A two-dimensional donor with Rashba coupling

In effective atomic units, H = ½p² + 1.5(σ_xp_y − σ_yp_x) − 1/r, with Pauli matrices σ. Enclose E, the second level with J_z = L_z + σ_z/2 = 1/2, in the 2D continuum.

Bounds are rounded outwards (lower ones down, upper ones up), and each ε up to which W ≥ 0 is proved is rounded down. Gaps and percentages come from the printed numbers.

Without the attraction, H₀ has the lowest band ½p² − √((1.5p_y)² + (1.5p_x)²). Its minimum is at |p| = 1.5, where the energy is E₀ = −1.5²/2 = −1.125.

Giving 0.15p² to the attraction puts its second level in this sector, n = 3/2, at −(2/9)/0.3. Then the band of H₀ − 0.15p² starts at −1.5²/1.4 = −45/28. Together, E ≥ −2.3479.

To prove E ≥ ε, show that H − ε has at most one negative eigenvalue. For a share t of the kinetic energy, write H − ε = [t(p² + λ²)/2 − 1/r] + W. The bracket is diagonal in the Sturmians, which are Coulomb functions with the common exponent λ and ⟨1/r⟩ = 1. Its entries are tλn − 1, with n = radial nodes + |m| + ½, so only the first few are negative. If W ≥ 0, then W ≥ WP(PWP)⁻¹PW for any projector P (Aronszajn), and with P on a few Sturmians that leaves a finite matrix.

Now P takes all Sturmians with n ≤ N. The upper bound is Rayleigh–Ritz's in the same shells, with its own λ, and both are checked in interval arithmetic.
N | functions | λ | t | lower | upper | gap/binding | seconds, given λ
3/2 | 3 | 2 | 0.25 | −2.01 | −0.2 | 4.7 | 0.008
5/2 | 5 | 1.9 | 0.2 | −1.77 | −1.11 | 1.7 | 0.008
9/2 | 9 | 1.9 | 0.15 | −1.595 | −1.429 | 0.43 | 0.008
13/2 | 13 | 1.9 | 0.13 | −1.532 | −1.495 | 0.096 | 0.008
19/2 | 19 | 1.9 | 0.125 | −1.5133 | −1.5105 | 0.0072 | 0.009
27/2 | 27 | 1.9 | 0.125 | −1.511879 | −1.511812 | 1.7e-4 | 0.01
39/2 | 39 | 1.9 | 0.125 | −1.51184757 | −1.51184737 | 5.2e-7 | 0.01
The binding energy obeys 0.38684737 ≤ E₀ − E ≤ 0.38684757, and relative gaps use its lower end. The earlier lower bound falls short of the best upper one by 216% (shared kinetic energy).

At N = 27/2 and λ = 1.9, a small t leaves more Sturmians with tλn < 1, and a large t makes W ≥ 0 fail sooner:
t | 1/(tλ) | W ≥ 0 is proved up to ε = | lower
0.01 | 52.6 | −1.1545 | none found
0.03 | 17.5 | −1.2140 | none found
0.07 | 7.52 | −1.3361 | −1.51206
0.125 | 4.21 | −1.5114 | −1.511879
0.25 | 2.11 | −1.9513 | −1.952

The best Ritz function's moments (uncertified) are ⟨1/r⟩ ≈ 0.678, ⟨r⟩ ≈ 2.01, ⟨σ_xp_y − σ_yp_x⟩ ≈ −1.56 and ⟨σ_z⟩ ≈ 0.0423. The weights of abs(m) = 0 and 1 are 0.5212 and 0.4788.

Other levels, bounded the same way:
sector | level | lower | upper | level − E ≥ | ≤
J_z = 3/2 | 1 | −1.89123 | −1.89121 | −0.37939 | −0.37936
J_z = 5/2 | 1 | −1.59590 | −1.59589 | −0.08406 | −0.08404
J_z = 1/2 | 1 | −3.83057 | −3.83032 | −2.31873 | −2.31847

Varying a factor on the coupling:
factor | E₀ | binding at least | at most
0.3 | −0.10125 | 0.27767 | 0.27768
0.7 | −0.55125 | 0.35193 | 0.35194
1 | −1.125 | 0.38684 | 0.38685
1.4 | −2.205 | 0.41706 | 0.41709